The magnetization curve of the spin-½ Heisenberg J₁–J₂ chain

Each site n ∈ ℤ has a spin Sₙ of length ½ (ħ = 1), and

H = H₀ − h Sᶻ_total, with H₀ = Σₙ [−Sₙ·Sₙ₊₁ + 1.5 Sₙ·Sₙ₊₂].

Bound M, the ground state's Sᶻ per site, for h ≥ 0.

Bounds on energies, M and h are rounded outwards (lower ones down, upper ones up). Widths come from the printed bounds.

Let e(h) be the ground-state energy per site. At h = 1.8, the translates of

K = −0.2 S₁·S₂ − 0.3 S₂·S₃ − 0.3 S₃·S₄ − 0.2 S₄·S₅ + 0.5 S₁·S₃ + 0.5 S₂·S₄ + 0.5 S₃·S₅ − 0.2 Sᶻ₁ − 0.4 Sᶻ₂ − 0.6 Sᶻ₃ − 0.4 Sᶻ₄ − 0.2 Sᶻ₅

add up to H. The lowest sectors of K begin at −0.887 for total Sᶻ = −½ (10 states), −0.971 for ½ (10), −0.945 for 3/2 (5) and −0.775 for 5/2 (1). So e(1.8) ≥ −0.971.

Below, L ≤ e comes in the same way from clusters of up to eleven spins, with optimized weights. These are separate certificates, which are not printed, and L(1.8) = −0.874 improves on the bound from K. A matrix-product state with ⟨H₀⟩ ≤ ε and magnetization m (both rounded safely) gives e ≤ U = ε − hm, rounded up. Reversing all spins shows that M ≥ 0 for h > 0. A ground state at h is a trial state at h′, so (h′ − h)M ≤ U(h) − L(h′), and the best h′ on each side gives the last column. A cluster certificate proves M = 0.5 for h > 2.291.

h | ε | m | U | L | proved M
0 | −0.6743 | 0 | −0.6743 | −0.71 | within ±0.076
0.2 | −0.6723 | 0.0196 | −0.6762 | −0.711 | 0 to 0.095
0.4 | −0.6663 | 0.0396 | −0.6821 | −0.714 | 0 to 0.12
0.6 | −0.6558 | 0.0604 | −0.692 | −0.722 | 0 to 0.14
0.8 | −0.6404 | 0.0824 | −0.7063 | −0.735 | 0 to 0.17
1 | −0.6191 | 0.1061 | −0.7252 | −0.752 | 0.01 to 0.19
1.2 | −0.5914 | 0.1313 | −0.7489 | −0.776 | 0.04 to 0.21
1.4 | −0.5447 | 0.1666 | −0.7779 | −0.805 | 0.07 to 0.24
1.6 | −0.5058 | 0.1919 | −0.8128 | −0.837 | 0.10 to 0.28
1.8 | −0.4378 | 0.2318 | −0.855 | −0.874 | 0.13 to 0.32
2 | −0.3321 | 0.2873 | −0.9067 | −0.921 | 0.17 to 0.38
2.2 | 0.1251 | 0.5 | −0.9749 | −0.9815 | 0.26 to 0.5
2.4 | 0.125 | 0.5 | −1.075 | −1.075 | 0.5

The trial magnetization rises at every step of this grid until it saturates.

At h = 1.2, the rows 0.6 and 1.8 give (−0.722 + 0.7489)/0.6 ≤ M ≤ (−0.7489 + 0.874)/0.6. That interval depends on the cluster as follows. The row S₁…S₅ beats the −0.971 of K on the same cluster, because K has simple weights in place of the optimal ones.

cluster | L(0.6) | L(1.8) | M(1.2) | width, as a part of saturation | time
S₁S₂S₃ | −1.12501 | −1.12501 | 0 to 0.5 | 100% | 0.06 s
S₁…S₄ | −1.12501 | −1.12501 | 0 to 0.5 | 100% | 0.06 s
S₁…S₅ | −0.786 | −0.962 | 0 to 0.36 | 72% | 0.1 s
S₁…S₆ | −0.785 | −0.962 | 0 to 0.36 | 72% | 0.1 s
S₁…S₇ | −0.761 | −0.901 | 0 to 0.26 | 52% | 0.2 s
S₁…S₈ | −0.759 | −0.899 | 0 to 0.26 | 52% | 0.7 s
S₁…S₉ | −0.735 | −0.881 | 0.02 to 0.23 | 42% | 2 s
S₁…S₁₀ | −0.733 | −0.877 | 0.02 to 0.22 | 40% | 3 s
up to 11 spins | −0.722 | −0.874 | 0.04 to 0.21 | 34% | 5 s

The rounded table can't prove an exactly flat plateau, but it limits how wide one can be. A state of magnetization M has ⟨H₀⟩ ≥ L + hM for every row of the first table. To be a ground state it must lie at or below every trial energy, which is possible only between the fields listed here for chosen values of M.

M | ⟨H₀⟩ ≥ | lowest h | highest h
0 | −0.71 | 0 | (−0.6404 + 0.71)/0.0824 ≤ 0.85
1/6 | −0.57034 | (−0.57034 + 0.6404)/(1/6 − 0.0824) ≥ 0.83 | (−0.3321 + 0.57034)/(0.2873 − 1/6) ≤ 1.98
1/4 | −0.421 | (−0.421 + 0.5447)/(0.25 − 0.1666) ≥ 1.48 | (0.125 + 0.421)/(0.5 − 0.25) ≤ 2.19